# Aronszajn's intermediate Hamiltonians, which keep a few squares of a positive perturbation: 5 electrons in 5 orbitals of the cyclopropyl radical with its C1–C3 bond stretched to 1.90 Å

The cyclopropyl radical (C₃H₅, SMILES C1C[CH]1, with its heavy atoms numbered from the left), with its C1–C3 bond stretched from 1.46 to 1.90 Å. Bond lengths in Å: C1–C2 1.52; C3–H8 1.07. We keep 5 electrons in 5 localized ROHF/cc-pVDZ orbitals of the doublet, and freeze the other 18. Filled in the mean field: 1 = σ(C3–H8), 2 = σ(C1–C2). Half filled: 3 = sp(C3). Empty: 4 = σ*(C1–C2), 5 = σ*(C3–H8). The exchange integrals (pq|pq) listed below are rounded up, to keep the repulsion positive.

H = Σ h_pq E_pq + ½ Σ (pq|rs) (E_pq E_rs − δ_qr E_ps), where E_pq = a†_p↑ a_q↑ + a†_p↓ a_q↓. It is defined by these rounded integrals, in units of 5 millihartree, with h_pq = h_qp and (pq|rs) = (qp|rs) = (rs|pq). Any others are zero.
h11 = −470, h22 = −423, h33 = −371, h44 = −247, h55 = −279, h12 = 2, h13 = −2, h15 = −36, h23 = 8, h24 = 6, h25 = 1, h35 = 3, h45 = −3
(11|11) = 141, (11|22) = 47, (11|33) = 93, (11|44) = 48, (11|55) = 129, (22|22) = 134, (22|33) = 56, (22|44) = 122, (22|55) = 48, (33|33) = 116, (33|44) = 56, (33|55) = 91, (44|44) = 122, (44|55) = 49, (55|55) = 129
(12|12) = 1, (13|13) = 10, (14|14) = 1, (15|15) = 29, (23|23) = 1, (24|24) = 30, (25|25) = 1, (34|34) = 1, (35|35) = 7, (45|45) = 1
(11|12) = 2, (11|13) = −6, (11|14) = −1, (11|15) = 5, (11|23) = −4, (11|24) = −2, (11|25) = −1, (11|34) = −1, (11|35) = 6, (11|45) = −1, (22|12) = −3, (22|13) = −1, (22|14) = 1, (22|15) = 7, (22|23) = 3, (22|24) = 2, (22|25) = 2, (22|34) = 2, (22|35) = −5, (22|45) = 1, (33|13) = 9, (33|14) = −1, (33|15) = 19, (33|23) = −4, (33|24) = −3, (33|34) = −1, (33|35) = −3, (33|45) = −1, (44|12) = −3, (44|13) = −1, (44|14) = 1, (44|15) = 7, (44|23) = 2, (44|24) = −2, (44|25) = 1, (44|34) = 1, (44|35) = −4, (55|12) = 2, (55|13) = −6, (55|14) = −1, (55|23) = −4, (55|24) = −2, (55|25) = −2, (55|34) = −1, (55|35) = 4, (55|45) = −1
(12|13) = −1, (12|15) = −1, (13|15) = 5, (13|35) = 2, (14|24) = −1, (15|23) = −1, (15|24) = −1, (15|25) = 1, (15|35) = −6, (23|24) = 1, (24|34) = 1, (24|35) = 1, (24|45) = 1, (25|35) = −1

Proved bounds are rounded outwards, and the gaps between them come from the printed numbers. Means, estimates and other approximate numbers below are rounded one at a time, so a list of them can miss its exact total in the last digit, and one that shows as zero may just be small.

Let E be the lowest energy of 5 electrons in a doublet. The plan is to write H = B + V, where B's spectrum is known and V is positive, and then to keep just enough of V. We use the whole space to decide what to keep. But the proof needs V's action on only a few states, so it also works when there are infinitely many, provided that B has only finitely many levels, and no continuum, below E. Write n1 = E_11, T12 = E_12 + E_21 and so on.

## A trial state

H is small enough to diagonalize numerically, so we use the ground state and its energy to choose a short trial state, allowing up to nine configurations and 30 determinants in all. For an upper bound, mix these configurations, where |↑2↑0↓⟩ means a†_1↑ a†_2↑ a†_2↓ a†_3↑ a†_5↓ acting on the vacuum, and so on:
φ1 = |22↑00⟩
φ2 = |20↑20⟩
φ3 = |02↑02⟩
φ4 = |↑2002⟩
φ5 = |0220↑⟩
φ6 = |↑2↑0↓⟩ − |↑2↓0↑⟩
φ7 = |00↑22⟩
φ8 = |2↑↑0↓⟩ − |2↓↑0↑⟩
φ9 = |2↑↑↓0⟩ − |2↓↑↑0⟩
The determinant |22↑00⟩ has the energy −2·470 − 2·423 − 371 + 141 + 134 + 4·47 + 2·93 + 2·56 − 2·1 − 10 − 1 = −1409. By the Slater–Condon rules, the lower triangle of ⟨φi|H + 1409|φj⟩ is
φ1: 0
φ2: 30, 344
φ3: 29, 0, 373
φ4: 6, 0, −10, 310
φ5: −5, 0, 6, −2, 284
φ6: −4, 0, 7, 1, −11, 353
φ7: 0, 29, 30, 0, 0, 0, 717
φ8: −4, −2, −2, 1, 1, −1, 0, 454
φ9: −2, 6, 0, 0, 0, −2, 0, −10, 392
Take ψ = 200 φ1 − 17 φ2 − 16 φ3 − 4 φ4 + 4 φ5 + 3 φ6 + φ7 + 2 φ8 + φ9. Then ⟨ψ|H + 1409|ψ⟩ = −210384 and ⟨ψ|ψ⟩ = 40606, so E ≤ −1409 − 210384/40606 ≤ −1414.18.

## Choosing the solvable part

Taking V to be the whole repulsion would leave a lowest energy of about −2172, which is far too low. So put only the repulsion of the density's fluctuation into V. That is ½ Σ (pq|rs) δE_pq δE_rs, with each δE measured from its mean in φ1, and an exact Cholesky factorization shows that it is a sum of squares. What it leaves of H is
−1094 − 92 n1 − 88.5 n2 − 24.5 n3 + 71.5 n4 + 82.5 n5 + 0.5 T12 − 5.5 T13 − T14 + 3.5 T15 + 3 T23 + 3 T24 + 3 T25 + 0.5 T34 − T35 − 3.5 T45
Squaring a_p ± a_q and its adjoint bounds each ±T_pq by n_p + n_q, by 4 − n_p − n_q, and so by 2. Use the first if φ1 has fewer than two electrons in p and q, the second if it has more, and otherwise 2. Putting those squares into V too leaves
B = −1151 − 86 n1 − 85 n2 − 17.5 n3 + 67.5 n4 + 78 n5

From here on, measure energies from −1409, so that the upper bound from ψ is −5.18. With the occupations written in a row, the lowest of B's 75 doublet levels are
−101.5 for 22100, −34 for 21200, −33 for 12200, −16.5 for 22010, −6 for 22001, 51 for 21110 (two states), 52 for 12110 (two states), 61.5 for 21101 (two states)
Each square that we keep will have rank one, so adding it to B can lift only one level past a given energy. So a tight bound needs a square for each level of B below E. If no level lies between E and the energy of ψ, that is five squares.

## Keeping one square

Since V = H − B is positive, the Cauchy–Schwarz inequality gives V ≥ V|ψ⟩⟨ψ|V/⟨ψ|V|ψ⟩. More generally, for several states u,
V ≥ Σ V|u_j⟩ (S⁻¹)_jk ⟨u_k|V, with S_jk = ⟨u_j|V|u_k⟩,
because the difference is (1 − R)† V (1 − R), for R = Σ |u_j⟩ (S⁻¹)_jk ⟨u_k|V. Call B plus the right-hand side H′. It acts on each u just as H does, so it is best to start with a good trial state.
For the normalized ψ, V has a mean of about 91.8, and Vψ has a length of about 99.2, with 93% of its weight on 22100, 3.3% on 20120 and 3.2% on 02102, leaving out any smaller parts.

The lowest levels of H′ are now about −34.00, −33.01 and −16.59. In its lowest state, the part of V that has been left out has a mean of about 151.00.

## The second square

Let w be the lowest state of H′, normalized, and V′ the part of V that is left out. Adding a state χ to the u raises the energy of w by ⟨χ|V′|w⟩²/⟨χ|V′|χ⟩, but the lowest level can't rise past the present second one. For each new square, we evaluate that formula for every configuration of up to six determinants that the u don't already span. The leading candidates are those in the top three, either by that formula or by their weight in w. Here are the leading candidates out of 73 configurations, with computed values.

|22↑00⟩: weight 0.000 in w, raises its energy by 0.01, new lowest level −34.00
|2↑200⟩: weight 1.000 in w, raises its energy by 151.00, new lowest level −33.01
|↑2200⟩: weight 0.000 in w, raises its energy by 0.01, new lowest level −34.00
2|↑↑20↓⟩ − |↑↓20↑⟩ − |↓↑20↑⟩: weight 0.000 in w, raises its energy by 1.19, new lowest level −33.46
|0↑202⟩: weight 0.000 in w, raises its energy by 4.36, new lowest level −33.01

Take χ1 = |2↑200⟩. For the normalized χ1, V has a mean of about 151.0, and Vχ1 has a length of about 155.3, with 95% of its weight on 21200 and 3.5% on 01202, leaving out any smaller parts.

The lowest levels of H′ are now about −33.01, −16.59 and −6.31. In its lowest state, the part of V that has been left out has a mean of about 124.94.

## The third square

|22↑00⟩: weight 0.000 in w, raises its energy by 0.13, new lowest level −32.92
|20↑20⟩: weight 0.000 in w, raises its energy by 0.00, new lowest level −33.01
|↑2200⟩: weight 1.000 in w, raises its energy by 124.94, new lowest level −16.59
|↑0220⟩: weight 0.000 in w, raises its energy by 5.56, new lowest level −29.41
|0220↑⟩: weight 0.000 in w, raises its energy by 1.29, new lowest level −32.35

Take χ2 = |↑2200⟩. For the normalized χ2, V has a mean of about 125.0, and Vχ2 has a length of about 130.2, with 92% of its weight on 12200 and 5.3% on 10220, leaving out any smaller parts.

The lowest levels of H′ are now about −16.59, −6.33 and −4.88. In its lowest state, the part of V that has been left out has a mean of about 160.93.

## The fourth square

|22↑00⟩: weight 0.009 in w, raises its energy by 0.02, new lowest level −16.58
|220↑0⟩: weight 0.991 in w, raises its energy by 160.93, new lowest level −6.38
|20↑20⟩: weight 0.000 in w, raises its energy by 0.01, new lowest level −16.59
|↑2↓↑0⟩ − |↓2↑↑0⟩: weight 0.000 in w, raises its energy by 1.32, new lowest level −16.23
|020↑2⟩: weight 0.000 in w, raises its energy by 3.96, new lowest level −14.23

Take χ3 = |220↑0⟩. For the normalized χ3, V has a mean of about 162.5, and Vχ3 has a length of about 167.2, with 94% of its weight on 22010 and 3.0% on 02012, leaving out any smaller parts.

The lowest levels of H′ are now about −6.38, −4.95 and 50.25. In its lowest state, the part of V that has been left out has a mean of about 100.13.

## The fifth square

|22↑00⟩: weight 0.255 in w, raises its energy by 0.17, new lowest level −6.28
|2200↑⟩: weight 0.740 in w, raises its energy by 100.09, new lowest level −5.32
|20↑20⟩: weight 0.002 in w, raises its energy by 0.00, new lowest level −6.38
|2002↑⟩: weight 0.000 in w, raises its energy by 3.77, new lowest level −5.47
|↑2↓0↑⟩ − |↓2↑0↑⟩: weight 0.000 in w, raises its energy by 2.14, new lowest level −5.79

Take χ4 = |2200↑⟩. For the normalized χ4, V has a mean of about 135.0, and Vχ4 has a length of about 141.3, with 91% of its weight on 22001, 4.5% on 20021 and 2.0% on 12101, leaving out any smaller parts.

The lowest levels of H′ are now about −5.32, 50.25 and 51.00. In its lowest state, the part of V that has been left out has a mean of about 0.15.
The lowest level is now within about 12% of the upper bound, which is our rule for stopping.

## Proving the bound

Completing squares in two different orders shows that the number of levels of H′ below L is the number of levels of B below L, less the number of negative eigenvalues of the Weinstein–Aronszajn matrix
W_jk = S_jk + ⟨u_j|V (B − L)⁻¹ V|u_k⟩.
Take L = −5.33, which has five levels of B below it. With the states as written, and not normalized, the lower triangle of W is about
ψ: −27100
χ1: −60.6, −638
χ2: −66.9, 8.77, −439
χ3: −2688, 0.278, −8.79, −2204
χ4: −24073, 0.0523, 408, 645, −27056
Gaussian elimination in exact arithmetic, on the unrounded matrix, gives pivots of about −27100, −638, −438, −1938 and −426, of which five are negative. So H′ has no level below L, and E ≥ −1409 − 5.33 = −1414.33.

## Result

So −1414.33 ≤ E ≤ −1414.18 is proved for this Hamiltonian. The window is 0.15 wide (about 0.75 millihartree), against the 5.18 by which the upper bound lies below the mean-field determinant. Diagonalizing in floating point gives E ≈ −1414.26, which isn't part of the proof.

# The same method for 5 electrons in 5 orbitals of the cyclopropyl radical with its C1–C3 bond stretched to 2.30 Å

The cyclopropyl radical (C₃H₅, SMILES C1C[CH]1, with its heavy atoms numbered from the left), with its C1–C3 bond stretched from 1.46 to 2.30 Å. Bond lengths in Å: C1–C2 1.48; C3–H8 1.09. We keep 5 electrons in 5 localized ROHF/cc-pVDZ orbitals of the doublet, and freeze the other 18. Filled in the mean field: 1 = σ(C3–H8), 2 = σ(C1–C2). Half filled: 3 = sp(C3). Empty: 4 = σ*(C1–C2), 5 = σ*(C3–H8). The exchange integrals (pq|pq) listed below are rounded up, to keep the repulsion positive.

H = Σ h_pq E_pq + ½ Σ (pq|rs) (E_pq E_rs − δ_qr E_ps), where E_pq = a†_p↑ a_q↑ + a†_p↓ a_q↓. It is defined by these rounded integrals, in millihartree, with h_pq = h_qp and (pq|rs) = (qp|rs) = (rs|pq). Any others are zero.
h11 = −2219, h22 = −2086, h33 = −1762, h44 = −1214, h55 = −1354, h12 = −15, h14 = −19, h15 = −134, h23 = −26, h24 = 30, h25 = 3, h34 = −14, h35 = −10, h45 = 18
(11|11) = 662, (11|22) = 236, (11|33) = 446, (11|44) = 255, (11|55) = 619, (22|22) = 669, (22|33) = 259, (22|44) = 603, (22|55) = 228, (33|33) = 531, (33|44) = 281, (33|55) = 449, (44|44) = 608, (44|55) = 248, (55|55) = 632
(12|12) = 2, (13|13) = 35, (14|14) = 4, (15|15) = 146, (23|23) = 5, (24|24) = 137, (25|25) = 2, (34|34) = 5, (35|35) = 30, (45|45) = 2
(11|12) = −6, (11|13) = −29, (11|14) = 17, (11|15) = 4, (11|23) = 13, (11|24) = −18, (11|25) = 6, (11|34) = 16, (11|35) = 23, (11|45) = 4, (22|12) = 4, (22|13) = 6, (22|14) = −7, (22|15) = 22, (22|23) = −11, (22|24) = 29, (22|25) = −13, (22|34) = −15, (22|35) = −7, (22|45) = 3, (33|12) = 3, (33|13) = 17, (33|14) = 10, (33|15) = 93, (33|23) = 13, (33|24) = −25, (33|25) = 2, (33|34) = 14, (33|35) = −10, (33|45) = 7, (44|12) = 7, (44|13) = 7, (44|14) = −8, (44|15) = 30, (44|23) = −4, (44|24) = −13, (44|25) = −11, (44|34) = −12, (44|35) = −10, (44|45) = 4, (55|12) = −4, (55|13) = −32, (55|14) = 14, (55|15) = −4, (55|23) = 14, (55|24) = −20, (55|25) = 7, (55|34) = 15, (55|35) = 15, (55|45) = 3
(12|13) = 1, (12|14) = −1, (12|15) = 5, (12|23) = 2, (12|24) = −8, (12|34) = −1, (12|35) = −1, (13|14) = 3, (13|15) = 22, (13|23) = −1, (13|24) = 2, (13|34) = 1, (13|35) = 14, (13|45) = 3, (14|15) = 1, (14|24) = 5, (14|34) = 3, (14|35) = 3, (14|45) = 1, (15|23) = 4, (15|24) = −9, (15|25) = −3, (15|34) = 4, (15|35) = −28, (15|45) = 5, (23|24) = −14, (23|25) = 1, (23|35) = −2, (24|25) = −1, (24|35) = 5, (24|45) = −4, (25|35) = 1, (25|45) = −1, (34|35) = 1, (34|45) = 1, (35|45) = 1

Let E be the lowest energy of 5 electrons in a doublet.

## A trial state

H is small enough to diagonalize numerically, so we use the ground state and its energy to choose a short trial state, allowing up to nine configurations and 30 determinants in all. For an upper bound, mix these configurations, where |↑2↓0↑⟩ means a†_1↑ a†_2↑ a†_2↓ a†_3↓ a†_5↑ acting on the vacuum, and so on:
φ1 = |22↑00⟩
φ2 = |02↑02⟩
φ3 = |20↑20⟩
φ4 = |↑2002⟩
φ5 = |↑2↑0↓⟩ − 2|↑2↓0↑⟩ + |↓2↑0↑⟩
φ6 = |0220↑⟩
φ7 = |202↑0⟩
φ8 = |00↑22⟩
φ9 = |↑↑↑↓↓⟩ − |↑↓↑↑↓⟩ − |↓↑↑↓↑⟩ + |↓↓↑↑↑⟩
The determinant |22↑00⟩ has the energy −2·2219 − 2·2086 − 1762 + 662 + 669 + 4·236 + 2·446 + 2·259 − 2·2 − 35 − 5 = −6731. By the Slater–Condon rules, the lower triangle of ⟨φi|H + 6731|φj⟩ is
φ1: 0
φ2: 146, 1679
φ3: 137, 0, 1799
φ4: 28, −26, 0, 1403
φ5: −42, 42, 0, 39, 4383
φ6: −22, 20, 0, −14, −69, 1229
φ7: 14, 0, −17, 0, 0, 0, 1525
φ8: 0, 137, 146, 0, 0, 0, 0, 3486
φ9: −36, −36, −36, −10, 0, −5, −9, −36, 7842
Take ψ = 200 φ1 − 17 φ2 − 15 φ3 − 4 φ4 + 2 φ5 + 4 φ6 − 2 φ7 + φ8 + φ9. Then ⟨ψ|H + 6731|ψ⟩ = −1005064 and ⟨ψ|ψ⟩ = 40579, so E ≤ −6731 − 1005064/40579 ≤ −6755.7.

## Choosing the solvable part

Taking V to be the whole repulsion would leave a lowest energy of about −10418, which is far too low. So put only the repulsion of the density's fluctuation into V. That is ½ Σ (pq|rs) δE_pq δE_rs, with each δE measured from its mean in φ1, and an exact Cholesky factorization shows that it is a sum of squares. What it leaves of H is
−5281.5 − 401.5 n1 − 424.5 n2 − 124 n3 + 405 n4 + 383 n5 − 15.5 T12 − 11.5 T13 + 7.5 T14 + 3.5 T15 − 11 T23 + 20 T24 − 5.5 T25 + 6 T34 − 2.5 T35 + 35 T45
Squaring a_p ± a_q and its adjoint bounds each ±T_pq by n_p + n_q, by 4 − n_p − n_q, and so by 2. Use the first if φ1 has fewer than two electrons in p and q, the second if it has more, and otherwise 2. Putting those squares into V too leaves
B = −5506.5 − 374.5 n1 − 398 n2 − 110 n3 + 364 n4 + 345.5 n5

From here on, measure energies from −6731, so that the upper bound from ψ is −24.7. With the occupations written in a row, the lowest of B's 75 doublet levels are
−430.5 for 22100, −166 for 12200, −142.5 for 21200, 25 for 22001, 43.5 for 22010, 289.5 for 12101 (two states)
Each square that we keep will have rank one, so adding it to B can lift only one level past a given energy. So a tight bound needs a square for each level of B below E. If no level lies between E and the energy of ψ, that is three squares.

## Keeping one square

For the normalized ψ, V has a mean of about 385, and Vψ has a length of about 423, with 91% of its weight on 22100, 4.6% on 02102 and 4.0% on 20120, leaving out any smaller parts.

The lowest levels of H′ are now about −166.0, −142.5 and −25.3. In its lowest state, the part of V that has been left out has a mean of about 535.0.

## The second square

Here are the leading candidates out of 73 configurations, with computed values.

|22↑00⟩: weight 0.000 in w, raises its energy by 0.7, new lowest level −165.5
|↑2200⟩: weight 1.000 in w, raises its energy by 535.0, new lowest level −142.5
|↑0220⟩: weight 0.000 in w, raises its energy by 22.9, new lowest level −151.3
|0220↑⟩: weight 0.000 in w, raises its energy by 10.0, new lowest level −161.0
|02↑02⟩: weight 0.000 in w, raises its energy by 1.2, new lowest level −165.2

Take χ1 = |↑2200⟩. For the normalized χ1, V has a mean of about 535, and Vχ1 has a length of about 562, with 91% of its weight on 12200, 5.9% on 10220 and 2.1% on 02201, leaving out any smaller parts.

The lowest levels of H′ are now about −142.5, −25.3 and 24.8. In its lowest state, the part of V that has been left out has a mean of about 715.0.

## The third square

|22↑00⟩: weight 0.000 in w, raises its energy by 0.0, new lowest level −142.5
|2↑200⟩: weight 1.000 in w, raises its energy by 715.0, new lowest level −25.3
|20↑20⟩: weight 0.000 in w, raises its energy by 0.0, new lowest level −142.5
2|↑↑20↓⟩ − |↑↓20↑⟩ − |↓↑20↑⟩: weight 0.000 in w, raises its energy by 6.9, new lowest level −139.5
|0↑202⟩: weight 0.000 in w, raises its energy by 21.7, new lowest level −129.8

Take χ2 = |2↑200⟩. For the normalized χ2, V has a mean of about 716, and Vχ2 has a length of about 741, with 93% of its weight on 21200 and 3.9% on 01202, leaving out any smaller parts.

The lowest levels of H′ are now about −25.3, 24.8 and 43.6. In its lowest state, the part of V that has been left out has a mean of about 1.5.
The lowest level is now within about 12% of the upper bound, which is our rule for stopping.

## Proving the bound

Take L = −25.3, which has three levels of B below it. With the states as written, and not normalized, the lower triangle of W is about
ψ: −552
χ1: 402, −1463
χ2: 499, −91.8, −3611
Gaussian elimination in exact arithmetic, on the unrounded matrix, gives pivots of about −552, −1170 and −3098, of which three are negative. So H′ has no level below L, and E ≥ −6731 − 25.3 = −6756.3.

## Result

So −6756.3 ≤ E ≤ −6755.7 is proved for this Hamiltonian. The window is 0.6 millihartree wide, against the 24.7 by which the upper bound lies below the mean-field determinant. Diagonalizing in floating point gives E ≈ −6756.0, which isn't part of the proof.